One biased qubit and two modes with transverse coupling

With Pauli matrices X, Y, Z and untruncated oscillators a and b, in units of a's quantum,
H = 0.5X + 1.5Z + a†a + 0.5b†b + 0.8X(a + a†) + 0.5X(b + b†).
Bound the ground energy E from below, by sums of squares and by constraints on the ground state's moments.

Bounds are rounded outwards (lower ones down, upper ones up). Gaps and percentages come from the printed numbers, unless stated otherwise.

H is real. A Ritz state with up to 12 quanta gives E ≤ −2.09302306, which is S ≈ 0.512 below the uncoupled level at −1.581. Dropping the squares A†A with A = 0.8X + a and 0.5A†A with A = X + b leaves −1.14 + 0.5X + 1.5Z, so E ≥ −2.7212, a gap of 1.2 S.

Any other squares A†A may be dropped too, if what remains acts on the qubit alone. Letting A combine a, a†, b, b† and qubit operators of the same symmetry gives −2.1404, closing 92% of that gap. Further terms in A, the best pair first, with the runners-up in brackets:
Za and Za†: −2.1229, 95% closed (in their place, the pair with Xa would reach about −2.1249 and that with Zb −2.1255).
Xb and Xb†: −2.1066, 98% closed (in their place, the pair with iYa would reach about −2.1079 and that with Zb −2.1150).
Xa and Xa†: −2.09389, 99.9% closed (in their place, the pair with iYa would reach about −2.10263 and that with iYb −2.10521).

Pruned and rounded, such a certificate is H = R + Σ Qᵢⱼvᵢ†vⱼ, with Q positive semidefinite and given by its lower triangle:
v = (1, X, iY, a, b, b†, Za, Za†, Xb, Xb†),
Q = [0.149; 0.199, 0.913; −0.128, −0.75, 0.906; 0, 0, 0, 0.001; −0.076, 0.286, −0.138, 0, 0.349; 0.076, 0.214, −0.138, 0, 0.043, 0.063; 0.063, −0.187, 0.663, 0, 0.051, 0.034, 0.954; −0.063, −0.187, 0.137, 0, −0.034, −0.051, 0, 0.045; −0.057, −0.179, 0.106, 0, −0.051, −0.051, −0.042, 0.042, 0.044; 0.057, 0.179, −0.106, 0, 0.051, 0.051, 0.042, −0.042, −0.043, 0.044].
Expanding reproduces H's terms with oscillators, for example:
Xa: 0.663 + 0.137 = 0.8
Xb: −0.057 + 0.057 + 0.286 + 0.214 = 0.5
a†a: 0.001 + 0.954 + 0.045 = 1
b†b: 0.349 + 0.063 + 0.044 + 0.044 = 0.5
b: −0.076 + 0.076 − 0.179 + 0.179 = 0
iYa: 0.187 − 0.187 = 0
Za: 0.063 − 0.063 = 0
iYb: 0.138 − 0.138 = 0
Zb: −0.106 + 0.106 = 0
b²: 0.043 − 0.043 = 0
What remains is R = −2.12, so E ≥ −2.12. This short version closes 96% of the first gap.

Allowing every A that is linear in the oscillators is the same as minimizing ⟨H⟩ over moments of degree 2 with all ⟨A†A⟩ ≥ 0, and gives −2.09377. An eigenstate also has ⟨[H, O]⟩ = 0, which that optimum violates. Of the most violated cases, these four gain most, with shares from unrounded bounds:
[H, Za] = −0.8iY − iYa − Za − 1.6i(Ya² + Ya†a) − i(Yab + Yb†a) has the mean 0.021. Imposed alone, it closes 9.7% of what is left.
[H, Zb] = −0.5iY − iYb − 0.5Zb − 1.6i(Yab + Ya†b) − i(Yb² + Yb†b) has the mean 0.018. Imposed alone, it closes 7.9% of what is left.
[H, Xa²] = −1.6a − 2Xa² + 3iYa² has the mean −0.028. Imposed alone, it closes 7.1% of what is left.
[H, Xab] = −0.5a − 0.8b − 1.5Xab + 3iYab has the mean −0.021. Imposed alone, it closes 5.7% of what is left.
A ground state has ⟨O†[H, O]⟩ ≥ 0 as well, since O cannot lower its energy. The cases that limit the fourth moments are
O = a²: ⟨1.6Xa†²a + 2a†²a²⟩ ≤ 0.
O = ab: ⟨0.5Xa†b†a + 0.8Xa†b†b + 1.5a†b†ab⟩ ≤ 0.
O = b²: ⟨Xb†²b + b†²b²⟩ ≤ 0.

In the table O runs over the products whose commutator fits the degree, and ⟨Oᵢ†[H, Oⱼ]⟩ is a positive matrix.
constraints | moments | lower bound | gap/S | time
degree 2: squares | 32 | −2.09377 | 0.0015 | 10 ms
and [H, O] | 32 | −2.09328 | 5.0e-4 | 10 ms
and O†[H, O] | 32 | −2.09328 | 5.0e-4 | 30 ms
degree 4: squares alone | 145 | −2.09377 | 0.0015 | 70 ms
and O†[H, O] for O = a², ab, b² | 145 | −2.09320 | 3.5e-4 | 70 ms
and [H, O] | 145 | −2.093077 | 1.1e-4 | 80 ms
and O†[H, O] | 145 | −2.09302309 | 5.9e-8 | 0.2 s
Squares of degree 4 alone gain nothing, as their quartic terms cannot cancel. The solver's residuals are bounded with the ground state's ‖aᵏψ‖ ≤ 0.8ᵏ and ‖bᵏψ‖ ≤ 1, which follow from taking those powers for O. Maximizing ⟨H⟩ under the last row's constraints gives E ≤ −2.0930230 with no trial state.

With ⟨H⟩ held below the Ritz bound, the sixth row encloses these moments of the equal mixture of ground states:
moment | first row's optimum (uncertified) | proved
⟨X⟩ | −0.764 | [−0.7695, −0.7691]
⟨Z⟩ | −0.588 | [−0.5870, −0.5868]
⟨Xa⟩ | −0.550 | [−0.5503, −0.5500]
⟨Xb⟩ | −0.648 | [−0.6508, −0.6503]
⟨a²⟩ | 0.440 | [0.4400, 0.4402]
⟨a†a⟩ | 0.398 | [0.3992, 0.3996]
⟨b†b⟩ | 0.602 | [0.6064, 0.6070]